CH₃⁸⁺ as a rectangle: a two-sided bound from Temple's inequality, with the next level bounded by Sturmians

An electron moves around these fixed nuclei, with positions (x, y, z) in bohr:
  1: charge 6 at (0.002, 0.001, 0)
  2: charge 1 at (0.002, −0.159, 0)
  3: charge 1 at (−0.222, 0.001, 0)
  4: charge 1 at (−0.222, −0.159, 0)
E is the ground-state energy. In atomic units, without the constant repulsion between the nuclei, H = −∇²/2 + V, where V is the sum over the nuclei of −(charge)/(distance from the nucleus). Write Δ for ∇².
A variational calculation with many Gaussians gives E ≈ −30.333 (computed). It guides the search, but the proof does not rely on it. The task is to bound E from both sides, without a basis set. Proved bounds are rounded outwards at each step, and the window comes from the printed bounds.

Let E₁ be the next level among states that are even in z, as the lowest one is. On these states (H − E)(H − E₁) ≥ 0, as no level lies between. For a trial state with mean ⟨H⟩ < E₁ and variance σ² = ⟨H²⟩ − ⟨H⟩², that gives
  ⟨H⟩ − σ²/(E₁ − ⟨H⟩) ≤ E ≤ ⟨H⟩ (Temple's inequality).
E₁ may be replaced by a proved lower bound that is still above ⟨H⟩, but not by a variational estimate, which is too high. So first bound E₁ from below.

Let T = (k² − ∇²)/2. By the Birman–Schwinger principle, H has as many levels below −k²/2 as −kT⁻¹V has eigenvalues above k. For one nucleus of charge Z, that operator's eigenvalues are Z/n, and its eigenfunctions are the Sturmians of shell n, which are hydrogen-like orbitals that all have the exponent k. Keep the shells n ≤ N on each nucleus, and raise its other eigenvalues to Z/(N + 1). In the inner product ⟨f|T|g⟩, that gives
  −kT⁻¹V ≤ C + F,
where the number C is the sum of Z/(N + 1) over the nuclei, and F is the sum of Z(1/n − 1/(N + 1)) times the projection on each shell that is kept. F has finite rank, so its eigenvalues are those of a small matrix of the Sturmians' overlaps. These are polynomials times exponentials, such as (1 + kR) exp(−kR) for two 1s Sturmians a distance R apart. If C plus F's second largest eigenvalue on these states is at most k, then E₁ ≥ −k²/2. Here are the smallest such k, rounded up, as shells are added:
  N | size of the matrix | C | k | F's two largest eigenvalues | −k²/2, rounded down
  1 | 4 | 4.500 | 4.92 | 3.855, 0.418 | −12.2
  2 | 16 | 3.000 | 4.68 | 5.337, 1.670 | −11.0
One more step, not shown, raises the bound by less than 5% of its distance from the computed E, so it is not kept. At k = 4.68, the condition was verified in interval arithmetic, which proves E₁ ≥ −11.

Terms that are alike share a coefficient, and are written as sums:
  Σ is over all the nuclei
  Σ_B is over nucleus 2
  Σ_C is over nucleus 3
  Σ_K is over the pair (1, 2), 0.16 apart
  Σ_L is over the pair (3, 4), 0.16 apart
  Σ_M is over the pair (1, 3), 0.22 apart
  Σ_N is over the pair (2, 4), 0.22 apart
  Σ_O is over the pair (1, 4), 0.28 apart
  Σ_P is over the pair (2, 3), 0.28 apart
Inside a sum, a is the electron's distance from the first nucleus and b from the second. So |∇a| = 1 and Δa = 2/a, and c = ∇a·∇b is the cosine of the angle between the directions to the two nuclei. Also r² = x² + y² + z².

Now take ψ = P, with P a combination of Slater-like functions, so that Hψ = VP − ΔP/2. The variance is the mean square of Hψ/ψ − ⟨H⟩, the deviation of the local energy. The tables of regions show where that is large, but do not steer the search. Each round scans a fixed list of functions, with exponents and constants sized from the variational calculation, skipping any that are nearly combinations of those in use. Of the candidates that do not raise ⟨H⟩ too far, it keeps the one that gives the least σ². The others shown are sampled afterwards, favouring a low σ² or ⟨H⟩ but leaving out near-ties with the one kept. These rounds are only computed, and the last state is then treated rigorously.

Using the computed E, draw an exponent at random near 0.9√(−2E), and round it. Start with equal orbitals on all the nuclei, P = Σ(exp(−6.8a)).
Then ⟨H⟩ ≈ −26.2 and σ² ≈ 370. Temple's correction is about 370/15 ≈ 25.

Round 1. The variance comes from these regions:
  region | probability | share of σ² | mean deviation there
  within 0.05 of nucleus 1 | 1% | 15% | −70
  within 0.05 of nucleus 2 | 1% | 16% | 50
  within 0.05 of nucleus 3 | 1% | 18% | 60
  within 0.05 of nucleus 4 | 1% | 19% | 70
  in between | 81% | 32% | −1
  over 0.3 from every nucleus | 15% | under 0.5% | −0.5
Some of the candidates have these Laplacians:
  f = Σ_L(exp(−6.8b)/(0.2 + a)), Δf = Σ_L((−13.6/(b(0.2 + a)) + 46.24/(0.2 + a) − 2/(a(0.2 + a)²) + 13.6c/(0.2 + a)² + 2/(0.2 + a)³) exp(−6.8b)).
  f = Σ_K(exp(−5.44a − 1.36b)), Δf = Σ_K((−10.88/a − 2.72/b + 1.8496(17 + 8c)) exp(−5.44a − 1.36b)).
  f = Σ_M(exp(−5a − 5b)), Δf = Σ_M((−10/a − 10/b + 50 + 50c) exp(−5a − 5b)).
  f = Σ_M(b exp(−6.8a)), Δf = Σ_M((2/b − 13.6b/a + 46.24b − 13.6c) exp(−6.8a)).
With the coefficients that minimize σ² for each of the 90 candidates, the results include:
  function | its coefficient | ⟨H⟩ | σ²
  Σ_L(exp(−6.8b)/(0.2 + a)) | −0.28 | −27.62 | 272
  Σ_K(exp(−5.44a − 1.36b)) | 45 | −30.00 | 25.5
  Σ_M(exp(−5a − 5b)) | 1.8 | −26.82 | 346
  Σ_M(b exp(−6.8a)) | 16 | −27.48 | 135
Keep Σ_K(exp(−5.44a − 1.36b)). Rounded, P = Σ(exp(−6.8a)) + 50 Σ_K(exp(−5.44a − 1.36b)).
Then ⟨H⟩ ≈ −30.0 and σ² ≈ 26. Temple's correction is about 26/19 ≈ 1.4.

Round 2. The variance comes from these regions:
  region | probability | share of σ² | mean deviation there
  within 0.05 of nucleus 1 | 3% | 30% | −12
  within 0.05 of nucleus 2 | 1% | 14% | 16
  within 0.05 of nucleus 3 | under 0.5% | 4% | −17
  within 0.05 of nucleus 4 | under 0.5% | 2% | −14
  in between | 81% | 45% | −0.2
  over 0.3 from every nucleus | 15% | 5% | 2.8
Some of the candidates have these Laplacians:
  f = x exp(−10√(0.1 + r²)), Δf = (100r²x/(0.1 + r²) + 10r²x/((0.1 + r²)√(0.1 + r²)) − 50x/√(0.1 + r²)) exp(−10√(0.1 + r²)).
  f = Σ_C(a² exp(−20a)), Δf = Σ_C((6 − 120a + 400a²) exp(−20a)).
  f = Σ_K((a − b)² exp(−3.4a − 3.4b)), Δf = Σ_K((4(a − b)/a − 6.8(a − b)²/a − 4(a − b)/b − 6.8(a − b)²/b + 4(1 − c) + 23.12(1 + c)(a − b)²) exp(−3.4a − 3.4b)).
  f = Σ_M(exp(−6.8a − 3.4b)), Δf = Σ_M((−13.6/a − 6.8/b + 11.56(5 + 4c)) exp(−6.8a − 3.4b)).
  f = Σ_O(exp(−6.8a)/(0.5 + b)), Δf = Σ_O((−13.6/(a(0.5 + b)) + 46.24/(0.5 + b) − 2/(b(0.5 + b)²) + 13.6c/(0.5 + b)² + 2/(0.5 + b)³) exp(−6.8a)).
With the coefficients that minimize σ² for each of the 89 candidates, the results include:
  function | its coefficient | ⟨H⟩ | σ²
  x exp(−10√(0.1 + r²)) | −330 | −30.14 | 22.0
  Σ_C(a² exp(−20a)) | no gain (meaning under about 1%)
  Σ_K((a − b)² exp(−3.4a − 3.4b)) | 25 | −30.00 | 25.0
  Σ_M(exp(−6.8a − 3.4b)) | 24 | −30.25 | 9.86
  Σ_O(exp(−6.8a)/(0.5 + b)) | 11 | −30.28 | 4.91
Keep Σ_O(exp(−6.8a)/(0.5 + b)). Rounded, P = Σ(exp(−6.8a)) + 17 Σ_K(exp(−5.44a − 1.36b)) + 10 Σ_O(exp(−6.8a)/(0.5 + b)).
Then ⟨H⟩ ≈ −30.27 and σ² ≈ 5.0. Temple's correction is about 5.0/19 ≈ 0.26.

Round 3. The variance comes from these regions:
  region | probability | share of σ² | mean deviation there
  within 0.05 of nucleus 1 | 3% | 5% | 0.1
  within 0.05 of nucleus 2 | 1% | 9% | 6
  within 0.05 of nucleus 3 | under 0.5% | 7% | −9
  within 0.05 of nucleus 4 | under 0.5% | 17% | 13
  in between | 83% | 55% | −0.3
  over 0.3 from every nucleus | 13% | 7% | 1.3
Some of the candidates have these Laplacians:
  f = Σ_N(exp(−6.8b)/(0.5 + a)), Δf = Σ_N((−13.6/(b(0.5 + a)) + 46.24/(0.5 + a) − 2/(a(0.5 + a)²) + 13.6c/(0.5 + a)² + 2/(0.5 + a)³) exp(−6.8b)).
  f = Σ_M(exp(−3.4a − 3.4b)), Δf = Σ_M((−6.8/a − 6.8/b + 23.12(1 + c)) exp(−3.4a − 3.4b)).
  f = Σ_P(exp(−1.36a − 5.44b)), Δf = Σ_P((−2.72/a − 10.88/b + 1.8496(17 + 8c)) exp(−1.36a − 5.44b)).
  f = Σ_K(ab exp(−5a − 5b)), Δf = Σ_K((2a/b + 2b/a − 10a(2 + c) − 10b(2 + c) + 2c + 50ab(1 + c)) exp(−5a − 5b)).
With the coefficients that minimize σ² for each of the 88 candidates, the results include:
  function | its coefficient | ⟨H⟩ | σ²
  Σ_N(exp(−6.8b)/(0.5 + a)) | −0.61 | −30.296 | 3.40
  Σ_M(exp(−3.4a − 3.4b)) | 8.0 | −30.310 | 2.38
  Σ_P(exp(−1.36a − 5.44b)) | 7.2 | −30.304 | 2.77
  Σ_K(ab exp(−5a − 5b)) | 28 | −30.276 | 4.56
Keep Σ_M(exp(−3.4a − 3.4b)). Rounded, P = Σ(exp(−6.8a)) + 30 Σ_K(exp(−5.44a − 1.36b)) + 20 Σ_O(exp(−6.8a)/(0.5 + b)) + 8 Σ_M(exp(−3.4a − 3.4b)).
Then ⟨H⟩ ≈ −30.31 and σ² ≈ 2.4. Temple's correction is about 2.4/19 ≈ 0.13.

Round 4. The variance comes from these regions:
  region | probability | share of σ² | mean deviation there
  within 0.05 of nucleus 1 | 3% | 20% | −1.7
  within 0.05 of nucleus 2 | 1% | 1% | −0.3
  within 0.05 of nucleus 4 | under 0.5% | 6% | 5
  over 0.3 from every nucleus | 13% | 13% | 1.4
  elsewhere | 83% | 60% | −0.2
Some of the candidates have these Laplacians:
  f = Σ_L((a − b) exp(−6.8a)), Δf = Σ_L((2/a − 13.6(a − b)/a − 2/b + 13.6(c − 1) + 46.24(a − b)) exp(−6.8a)).
  f = exp(−6.8√(0.1 + r²)), Δf = (46.24r²/(0.1 + r²) + 6.8r²/((0.1 + r²)√(0.1 + r²)) − 20.4/√(0.1 + r²)) exp(−6.8√(0.1 + r²)).
  f = Σ_O(exp(−3.4a − 3.4b)/(a + b)), Δf = Σ_O((−6.8/(a(a + b)) − 6.8/(b(a + b)) + 23.12(1 + c)/(a + b) − 2/(a(a + b)²) − 2/(b(a + b)²) + 13.6(1 + c)/(a + b)² + 4(1 + c)/(a + b)³) exp(−3.4a − 3.4b)).
  f = Σ_K((a² − b²) exp(−10a)), Δf = Σ_K((−60a + 20b²/a + 100a² − 100b² + 40bc) exp(−10a)).
  f = Σ_P((a² − b²) exp(−20a)), Δf = Σ_P((−120a + 40b²/a + 400a² − 400b² + 80bc) exp(−20a)).
With the coefficients that minimize σ² for each of the 87 candidates, the results include:
  function | its coefficient | ⟨H⟩ | σ²
  Σ_L((a − b) exp(−6.8a)) | −1.2 | −30.310 | 2.35
  exp(−6.8√(0.1 + r²)) | −4.2 | −30.312 | 2.32
  Σ_O(exp(−3.4a − 3.4b)/(a + b)) | −0.81 | −30.319 | 1.06
  Σ_K((a² − b²) exp(−10a)) | −68 | −30.311 | 1.08
  Σ_P((a² − b²) exp(−20a)) | −4.4 | −30.312 | 2.30
Keep Σ_O(exp(−3.4a − 3.4b)/(a + b)). Rounded, P = Σ(exp(−6.8a)) + 13 Σ_K(exp(−5.44a − 1.36b)) + 14 Σ_O(exp(−6.8a)/(0.5 + b)) + 3 Σ_M(exp(−3.4a − 3.4b)) − 0.8 Σ_O(exp(−3.4a − 3.4b)/(a + b)).
Then ⟨H⟩ ≈ −30.318 and σ² ≈ 1.1. Temple's correction is about 1.1/19 ≈ 0.058.

Round 5. The variance comes from these regions:
  region | probability | share of σ² | mean deviation there
  within 0.05 of nucleus 1 | 3% | 13% | 1.1
  within 0.05 of nucleus 2 | 1% | 1% | 0.6
  within 0.05 of nucleus 3 | under 0.5% | 5% | 1.5
  within 0.05 of nucleus 4 | under 0.5% | 2% | −1.0
  in between | 83% | 58% | −0.2
  over 0.3 from every nucleus | 13% | 21% | 1.1
Some of the candidates have these Laplacians:
  f = Σ_P((b − a) exp(−6.8b)), Δf = Σ_P((−2/a + 2/b − 13.6(b − a)/b + 13.6(c − 1) + 46.24(b − a)) exp(−6.8b)).
  f = Σ_P(exp(−5.44a − 1.36b)), Δf = Σ_P((−10.88/a − 2.72/b + 1.8496(17 + 8c)) exp(−5.44a − 1.36b)).
  f = Σ_O(ab exp(−3.4a − 3.4b)), Δf = Σ_O((2a/b + 2b/a − 6.8a(2 + c) − 6.8b(2 + c) + 2c + 23.12ab(1 + c)) exp(−3.4a − 3.4b)).
  f = Σ_L((b − a) exp(−6.8b)), Δf = Σ_L((−2/a + 2/b − 13.6(b − a)/b + 13.6(c − 1) + 46.24(b − a)) exp(−6.8b)).
  f = Σ_P((a − b)² exp(−3.4a − 3.4b)), Δf = Σ_P((4(a − b)/a − 6.8(a − b)²/a − 4(a − b)/b − 6.8(a − b)²/b + 4(1 − c) + 23.12(1 + c)(a − b)²) exp(−3.4a − 3.4b)).
With the coefficients that minimize σ² for each of the 86 candidates, the results include:
  function | its coefficient | ⟨H⟩ | σ²
  Σ_P((b − a) exp(−6.8b)) | 1.4 | −30.319 | 0.813
  Σ_P(exp(−5.44a − 1.36b)) | 0.42 | −30.320 | 1.03
  Σ_O(ab exp(−3.4a − 3.4b)) | −8.2 | −30.327 | 0.933
  Σ_L((b − a) exp(−6.8b)) | −0.48 | −30.319 | 1.05
  Σ_K((a² − b²) exp(−10a)) | −28 | −30.317 | 0.723
  Σ_P((a − b)² exp(−3.4a − 3.4b)) | −6.3 | −30.317 | 0.918
Keep Σ_K((a² − b²) exp(−10a)). Rounded, P = Σ(exp(−6.8a)) + 17 Σ_K(exp(−5.44a − 1.36b)) + 14 Σ_O(exp(−6.8a)/(0.5 + b)) + 4 Σ_M(exp(−3.4a − 3.4b)) − 0.6 Σ_O(exp(−3.4a − 3.4b)/(a + b)) − 30 Σ_K((a² − b²) exp(−10a)).
Then ⟨H⟩ ≈ −30.317 and σ² ≈ 0.73. Temple's correction is about 0.73/19 ≈ 0.038.

Round 6. The variance comes from these regions:
  region | probability | share of σ² | mean deviation there
  within 0.05 of nucleus 1 | 3% | 9% | 1.0
  within 0.05 of nucleus 2 | 1% | 1% | 0.3
  within 0.05 of nucleus 3 | under 0.5% | 6% | 1.3
  within 0.05 of nucleus 4 | under 0.5% | 1% | 0.2
  in between | 83% | 44% | −0.2
  over 0.3 from every nucleus | 13% | 39% | 1.3
Some of the candidates have these Laplacians:
  f = Σ_K(b² exp(−6.8a)), Δf = Σ_K((6 − 13.6b²/a + 46.24b² − 27.2bc) exp(−6.8a)).
  f = Σ_L(exp(−6.8a − 3.4b)), Δf = Σ_L((−13.6/a − 6.8/b + 11.56(5 + 4c)) exp(−6.8a − 3.4b)).
  f = Σ_C(a³ exp(−6.8a)), Δf = Σ_C((12a − 54.4a² + 46.24a³) exp(−6.8a)).
With the coefficients that minimize σ² for each of the 85 candidates, the results include:
  function | its coefficient | ⟨H⟩ | σ²
  exp(−6.8√(0.1 + r²)) | no gain
  Σ_K(b² exp(−6.8a)) | −11 | −30.329 | 0.477
  Σ_L(exp(−6.8a − 3.4b)) | no gain
  Σ_C(a³ exp(−6.8a)) | −17 | −30.326 | 0.508
Keep Σ_K(b² exp(−6.8a)). Rounded, P = Σ(exp(−6.8a)) + 20 Σ_K(exp(−5.44a − 1.36b)) + 14 Σ_O(exp(−6.8a)/(0.5 + b)) + 5 Σ_M(exp(−3.4a − 3.4b)) − 0.5 Σ_O(exp(−3.4a − 3.4b)/(a + b)) − 47 Σ_K((a² − b²) exp(−10a)) − 10 Σ_K(b² exp(−6.8a)).
Then ⟨H⟩ ≈ −30.329 and σ² ≈ 0.49. Temple's correction is about 0.49/19 ≈ 0.026.

Round 7. The variance comes from these regions:
  region | probability | share of σ² | mean deviation there
  within 0.05 of nucleus 1 | 3% | 12% | 0.9
  within 0.05 of nucleus 2 | 1% | 4% | 0.9
  within 0.05 of nucleus 3 | under 0.5% | 14% | 2.3
  within 0.05 of nucleus 4 | under 0.5% | 2% | 0.4
  in between | 84% | 57% | −0.1
  over 0.3 from every nucleus | 12% | 11% | 0.5
Some of the candidates have these Laplacians:
  f = Σ_B(a exp(−20a)), Δf = Σ_B((2/a − 80 + 400a) exp(−20a)).
  f = Σ_O(exp(−6.8a − 3.4b)), Δf = Σ_O((−13.6/a − 6.8/b + 11.56(5 + 4c)) exp(−6.8a − 3.4b)).
  f = Σ_M(exp(−10a − 10b)), Δf = Σ_M((−20/a − 20/b + 200 + 200c) exp(−10a − 10b)).
With the coefficients that minimize σ² for each of the 84 candidates, the results include:
  function | its coefficient | ⟨H⟩ | σ²
  Σ_M(exp(−6.8a − 3.4b)) | −5.0 | −30.3309 | 0.261
  Σ_B(a exp(−20a)) | 1.4 | −30.3290 | 0.467
  Σ_O(exp(−6.8a − 3.4b)) | −3.1 | −30.3287 | 0.465
  Σ_M(exp(−10a − 10b)) | −3.0 | −30.3309 | 0.299
Keep Σ_M(exp(−6.8a − 3.4b)). Rounded, P = Σ(exp(−6.8a)) + 20 Σ_K(exp(−5.44a − 1.36b)) + 17.4 Σ_O(exp(−6.8a)/(0.5 + b)) + 7.4 Σ_M(exp(−3.4a − 3.4b)) − 0.7 Σ_O(exp(−3.4a − 3.4b)/(a + b)) − 53 Σ_K((a² − b²) exp(−10a)) − 16 Σ_K(b² exp(−6.8a)) − 5 Σ_M(exp(−6.8a − 3.4b)).
Then ⟨H⟩ ≈ −30.331 and σ² ≈ 0.27. Temple's correction is about 0.27/19 ≈ 0.014.
One more round still finds a gain, but only seven rounds were planned, so stop here.

For the last state kept, integration with interval arithmetic on boxes, with separate bounds at the nuclei and far away, gives −30.3317 ≤ ⟨H⟩ ≤ −30.3294 and σ² ≤ 0.269. Temple's correction is at most 0.269/19.3 ≤ 0.0140, which proves −30.3457 ≤ E ≤ −30.3294, a window of 0.016.